Sharing out the kinetic energy in H₁₂¹¹⁺ as a hexagonal antiprism

Nuclei 1–6 (charge 1) are at height z = 0.48, 1.2 from the z axis, at azimuths 0°, 60°, …, 300°; nuclei 7–12 (charge 1) are at height z = −0.48, 1.2 from the z axis, at azimuths 30°, 90°, …, 330°. They are held fixed. An electron in ℝ³, at distances r₁, …, r₁₂ from them, has H = −½Δ − 1/r₁ − … − 1/r₁₂ in atomic units. How well do fragments of fewer than 12 nuclei bound its ground energy E from below?

Bounds are rounded outwards (lower ones down, upper ones up). Gaps, and the percentages of them closed, come from the printed bounds.

The point group D₆d makes all 12 sites equivalent. The distances are
site | to 1–12
1 | 1.14 (×2), 1.2 (×2), 1.95 (×2), 2.08 (×2), 2.4, 2.51 (×2)

If H is an average of Hamiltonians with charges on fewer sites, E is at least the average of their ground energies, since H's ground state is a trial state for each of these fragments. If each fragment's weight is shared among its images under D₆d, it's enough to match the total charge 12 on {1–12}. Single atoms do best with charge 12 each, which gives E ≥ −72. For more sites, a search with linear programs picks weights, and charges in steps of 0.5. Beyond pairs it skips some sets of sites, favouring the most spread out. Pairs are certified in spheroidal coordinates, larger fragments by Birman–Schwinger.

With nearest-neighbour pairs:
−½Δ − 6/r₁ − 6/r₇ (sites 1.14 apart) ≥ −23.48, weight 1
Its images average to H, so E ≥ −23.48.

With all pairs:
−½Δ − 6/r₁ − 6/r₉ (sites 2.51 apart) ≥ −20.40, weight 1
Its images average to H, so E ≥ −20.40.

With triples:
−½Δ − 4/r₁ − 4/r₃ − 4/r₅ (sites 2.08, 2.08, 2.08 apart) ≥ −12.02, weight 1
Its images average to H, so E ≥ −12.02.

With quadruples:
−½Δ − 3/r₁ − 3/r₄ − 3/r₈ − 3/r₁₁ (sites 2.4, 1.95, 1.95, 1.95, 1.95, 2.4 apart) ≥ −9.23, weight 1
Its images average to H, so E ≥ −9.23.

With quintuples:
−½Δ − 2/r₁ − 2/r₂ − 2/r₄ − 2/r₉ − 2.5/r₁₁ (sites 1.14 or more apart) ≥ −7.58, weight 1/4
−½Δ − 2.5/r₁ − 2.5/r₃ − 2.5/r₅ − 2.5/r₇ − 2.5/r₁₀ (sites 1.14 or more apart) ≥ −9.50, weight 3/4
The charges add up: (1/4)(10.5) + (3/4)(12.5) = 12 on {1–12}. So E ≥ −(1/4)(7.58) − (3/4)(9.50) ≥ −9.02.

With sextuples:
−½Δ − 2/r₁ − 2/r₃ − 2/r₅ − 2/r₇ − 2/r₉ − 2/r₁₁ (sites 1.14 or more apart) ≥ −8.49, weight 1
Its images average to H, so E ≥ −8.49.

All 12 nuclei together, with 18 Sturmian shells each, give −8.1417 ≤ E ≤ −8.1399 in 5.8 s. Gaps are measured from −8.1399.
fragments | site sets tried | lower | gap/(−E) | previous gap closed | added time
atoms | 1 | −72 | 785% | – | –
nearest-neighbour pairs | 1 | −23.48 | 188% | 76% | 0.1 s
all pairs | 6 | −20.40 | 151% | 20% | 0.7 s
triples | 4 | −12.02 | 48% | 68% | 6.7 s
quadruples | 4 | −9.23 | 13% | 72% | 14 s
quintuples | 4 | −9.02 | 11% | 19% | 23 s
sextuples | 4 | −8.49 | 4.3% | 60% | 18 s

By weight, the chosen pairs are 2.51 apart, against 1.83 over all 66 pairs. Searching again without one pair and its equivalents takes −20.40 to −20.51 for {1,9}. The pair bound lets each fragment choose its own state, with these uncertified moments:
state | ⟨−½Δ⟩ | ⟨1/r⟩ at 1–12
{1,9}, charges 6, 6 | 18.0 | 3.20
all 12 | 1.1 | 0.766
On average they pay 18.0 of kinetic energy for 38.4 of attraction, where the real state pays 1.1 for 9.2.

The nuclei repel by at least 39.70, so the −23.48 from nearest-neighbour pairs, unlike the atoms' bound, puts this geometry above −0.5, the energy of hydrogen and 11 distant bare nuclei.